Driven two-mode Jaynes–Cummings model with a Kerr term: third level of a sector

A doublet (σz = ±1, σ₊ = σ₋† = |↑⟩⟨↓|) couples to untruncated oscillators a and b. In units of a's quantum,
H = a†a + b†b + 1.5σz + 0.02a†²a² + 0.25(abσ₊ + a†b†σ₋) + 0.5(σ₊ + σ₋).
Enclose the third-lowest eigenvalue E among the states that H connects to |1,0,↓⟩ (one quantum in a, none in b).

Bounds are rounded outwards (lower ones down, upper ones up). Gaps and percentage errors come from the printed numbers.

abσ₊ annihilates |1,0,↓⟩, and σ₊ and a†b†σ₋ alternately generate |1,0,↓⟩, |1,0,↑⟩, |2,1,↓⟩, |2,1,↑⟩, |3,2,↓⟩, …. In this chain d(n) = ⟨n|H|n⟩ and β(n) = ⟨n−1|H|n⟩², counting sites from 0.
|j+1,j,↓⟩: d(2j) = (j+1) + j − 1.5 + 0.02j(j+1) = 0.02j² + 2.02j − 0.5, β(2j) = 0.0625j(j+1).
|j+1,j,↑⟩: d(2j+1) = (j+1) + j + 1.5 + 0.02j(j+1) = 0.02j² + 2.02j + 2.5, β(2j+1) = 0.25.
Thus d = −0.5, 2.5, 1.54, 4.54, 3.62, 6.62, 5.74, 8.74, … and β = 0, 0.25, 0.125, 0.25, 0.375, 0.25, 0.75, 0.25, ….

For any weight q > 0, a link can lower the energy by at most qψ(n)² + (β/q)ψ(n−1)², by a completed square. So H ≥ diag R, with R(n) = d(n) − q(n) − β(n+1)/q(n+1) and q(0) = 0. For the tail, q(2j) = 0.2(j+1) and q(2j+1) = 1 give, for n ≥ 1,
R(2j) = 0.02j² + 2.02j − 0.5 − 0.2(j+1) − 0.25 = 0.02j² + 1.82j − 0.95,
R(2j+1) = 0.02j² + 2.02j + 2.5 − 1 − 0.3125(j+1) = 0.02j² + 1.7075j + 1.1875.
Beyond site 5, R(n) ≥ R(6) = 4.69 ≥ x = 2.673, so there the pivots of H − x, eliminated inwards by p(n) = d(n) − x − β(n+1)/p(n+1), are at least q(n). From q(6) = 0.8, rounding down:
p(5): 3.947 − 0.75/0.8 → 3.009
p(4): 0.947 − 0.25/3.009 → 0.863
p(3): 1.867 − 0.375/0.863 → 1.432
p(2): −1.133 − 0.25/1.432 → −1.308
p(1): −0.173 + 0.125/1.308 → −0.078
p(0): −3.173 + 0.25/0.078 → 0.032
With two negative pivots, Sylvester's law of inertia allows at most two levels below x, so E ≥ 2.673.

Cutting the chain after site 5 can only raise each level (Ritz). At x = 2.675, rounding up:
p(5): 3.945 → 3.945
p(4): 0.945 − 0.25/3.945 → 0.882
p(3): 1.865 − 0.375/0.882 → 1.44
p(2): −1.135 − 0.25/1.44 → −1.308
p(1): −0.175 + 0.125/1.308 → −0.079
p(0): −3.175 + 0.25/0.079 → −0.01
Three are negative, so E < 2.675.

Likewise, with more digits and enough sites to converge, for levels 1 to 4:
level | uncoupled | lower | upper
1 | −0.5 | −0.5828 | −0.5827
2 | 1.54 | 1.3589 | 1.3590
3 | 2.5 | 2.6743 | 2.6744
4 | 3.62 | 3.2746 | 3.2747
Levels 3 and 4 stay at least 0.600 apart.

Levels 2 to 4 have the mean spacing D ≈ 0.958. Each row is a separate certificate, whose pivots keep more digits than the worked ones.
last site kept | lower (pivots) | upper (chain cut there) | gap/D | time
2 | 2.669 | 2.688 | 0.020 | 4 ms
3 | 2.6725 | 2.6771 | 0.0048 | 3 ms
4 | 2.6733 | 2.6746 | 0.0014 | 3 ms
5 | 2.674254 | 2.674333 | 8.2e-5 | 3 ms
6 | 2.6743146 | 2.6743163 | 1.8e-6 | 6 ms
7 | 2.674315912 | 2.674315975 | 6.6e-8 | 5 ms

The uncertified eigenvector's largest weights are 90.0% on |1,0,↑⟩, 6.6% on |2,1,↓⟩ and 2.2% on |1,0,↓⟩, with ⟨a†a⟩ ≈ 1.08, ⟨b†b⟩ ≈ 0.0816 and ⟨σz⟩ ≈ 0.816. Second-order perturbation theory about site 1 gives 2.5 + 0.25/3 + 0.125/0.96 ≈ 2.714, which is too high by 4.1% of D.